Critical couplings of the well (6 + r³)e^(−r), from Birman–Schwinger traces

In the continuum in three dimensions, H = −∇² − g v(r) (ħ = 1, mass ½), with v(r) = (6 + r³)e^(−r). Bound states with ℓ = 0 appear at couplings g₁ < g₂ < …. Bound the first two from the sums Tₙ = Σⱼ gⱼ⁻ⁿ, then repeat for v multiplied by e^(−r) and for v multiplied by r.

Bounds are rounded outwards (lower ones down, upper ones up). Percentages come from the printed numbers.

At zero energy the reduced radial function obeys f″ = −g v f. Starting from f(∞) = 1, it is regular when the Jost function D(g) = f(0) vanishes. In f = Σ(−g)ⁿfₙ, with f₀ = 1, each fₙ₊₁ is v fₙ integrated twice from infinity. With D = Σ(−g)ⁿdₙ:

v f₀ = (6 + r³)e^(−r)
f₁ = (30 + 18r + 6r² + r³)e^(−r)
d₁ = 30
v f₁ = (180 + 108r + 36r² + 36r³ + 18r⁴ + 6r⁵ + r⁶)e^(−2r)
f₂ = (3195/16 + 459r/2 + 1197r²/8 + 129r³/2 + 141r⁴/8 + 3r⁵ + r⁶/4)e^(−2r)
d₂ = 3195/16 = 199.6875
v f₂ = (9585/8 + 1377r + 3591r²/4 + 9387r³/16 + 1341r⁴/4 + 1341r⁵/8 + 66r⁶ + 141r⁷/8 + 3r⁸ + r⁹/4)e^(−3r)
f₃ = (10152947/17496 + 5685715r/5832 + 21899r²/24 + 2301857r³/3888 + 22561r⁴/81 + 6995r⁵/72 + 2675r⁶/108 + 317r⁷/72 + r⁸/2 + r⁹/36)e^(−3r)
d₃ = 10152947/17496 ≈ 580.3010
d₄ ≈ 943.6025, d₅ ≈ 979.7595

Decimals are shown rounded, and later steps use unrounded values. D is the determinant Π(1 − g/gⱼ) of a positive kernel, so T₁ = d₁, T₂ = d₁T₁ − 2d₂, and so on by Newton's identities:

T₂ = 900 − 3195/8 = 4005/8 = 500.625
T₃ = 60075/4 − 47925/8 + 10152947/5832 = 15701243/1458 ≈ 10769.03
T₄ = 78506215/243 − 12795975/128 + 50764735/2916 − 721300996141/191102976 ≈ 236736.9
T₅ ≈ 5218771

Positivity means Tₙ^(−1/n) < g₁ < Tₙ₋₁/Tₙ. By Bonferroni's inequalities, the first zero of D cut off at order n is a lower bound for odd n and an upper one for even n. A validated node count gives 0.045341253 < g₁ < 0.045341254, and brackets give each printed bound's relative error, from the middle of that interval.

n | Tₙ^(−1/n) | Tₙ₋₁/Tₙ | zero at order n
1 | 0.0333 (27%) | none | 0.0333 (27%)
2 | 0.04469 (1.4%) | 0.0600 (32%) | 0.0500 (10%)
3 | 0.045283 (0.13%) | 0.0465 (2.6%) | 0.04509 (0.55%)
4 | 0.0453349 (0.014%) | 0.04549 (0.33%) | 0.045354 (0.028%)
5 | 0.04534050 (0.0017%) | 0.045363 (0.048%) | 0.04534085 (0.00089%)

Four traces also define a 2×2 Ritz problem, (T₁ − gT₂)(T₃ − gT₄) = (T₂ − gT₃)², or g² − 0.6723902g + 0.02847196 = 0. Its roots G₁ ≈ 0.0454114 and G₂ ≈ 0.62698 give g₁ ≤ 0.045412, 2.1 times closer than T₃/T₄, and g₂ ≤ 0.627. Taking G₂⁻⁴ ≈ 6.47 out of T₄ raises that trace's bound from 0.04533498 to g₁ ≥ 0.04533529, which removes 4.9% of its error. Taking G₁⁻² ≈ 484.92 out of T₂ gives g₂ ≥ 0.252, which is 15% below the node count's g₂ ≈ 0.29802.

For v multiplied by e^(−r):
v f₀ = (6 + r³)e^(−2r)
f₁ = (9/4 + 9r/8 + 3r²/4 + r³/4)e^(−2r)
d₁ = 9/4 = 2.25
v f₁ = (27/2 + 27r/4 + 9r²/2 + 15r³/4 + 9r⁴/8 + 3r⁵/4 + r⁶/4)e^(−4r)
f₂ = (21843/16384 + 639r/512 + 2205r²/2048 + 171r³/256 + 141r⁴/512 + 3r⁵/32 + r⁶/64)e^(−4r)
d₂ = 21843/16384 ≈ 1.333191
d₃ ≈ 0.3537084, d₄ ≈ 0.05285351
T₂ = 81/16 − 21843/8192 = 19629/8192 ≈ 2.396118
T₃ = 176661/32768 − 196587/65536 + 50696051/47775744 = 82477933/23887872 ≈ 3.452712
T₄ ≈ 7.768601 − 3.194483 + 0.7958440 − 0.2114140 ≈ 5.158548
Then g² − 7.588961g + 4.614937 = 0, so 0.66355 ≤ g₁ ≤ 0.6667 and, from T₂, 2.61 ≤ g₂ ≤ 6.93.

For v multiplied by r:
v f₀ = (6r + r⁴)e^(−r)
f₁ = (132 + 102r + 36r² + 8r³ + r⁴)e^(−r)
d₁ = 132
v f₁ = (792r + 612r² + 216r³ + 180r⁴ + 108r⁵ + 36r⁶ + 8r⁷ + r⁸)e^(−2r)
f₂ = (25821/8 + 5247r + 16155r²/4 + 2019r³ + 2895r⁴/4 + 186r⁵ + 67r⁶/2 + 4r⁷ + r⁸/4)e^(−2r)
d₂ = 25821/8 = 3227.625
d₃ = 1292352169/39366, d₄ ≈ 182861.8
T₂ = 17424 − 25821/4 = 43875/4 = 10968.75
T₃ = 1447875 − 852093/2 + 1292352169/13122 = 7350392873/6561 ≈ 1120316
T₄ ≈ 1.478817×10⁸ − 3.540301×10⁷ + 4333447 − 731447.4 ≈ 1.160807×10⁸
Then g² − 0.1671517g + 0.001518719 = 0, so 0.00963410 ≤ g₁ ≤ 0.0096421 and, from T₂, 0.0685 ≤ g₂ ≤ 0.1576.

In these two cases node counts give g₁ ≈ 0.66389 and 0.00963462, and g₂ ≈ 3.1324 and 0.078803, so g₂/g₁ goes from 6.57 to 4.72 and 8.18. Bargmann's 1/T₁ now falls short of g₁ by 33% and 21%, and T₂^(−1/2) by 2.7% and 0.90%.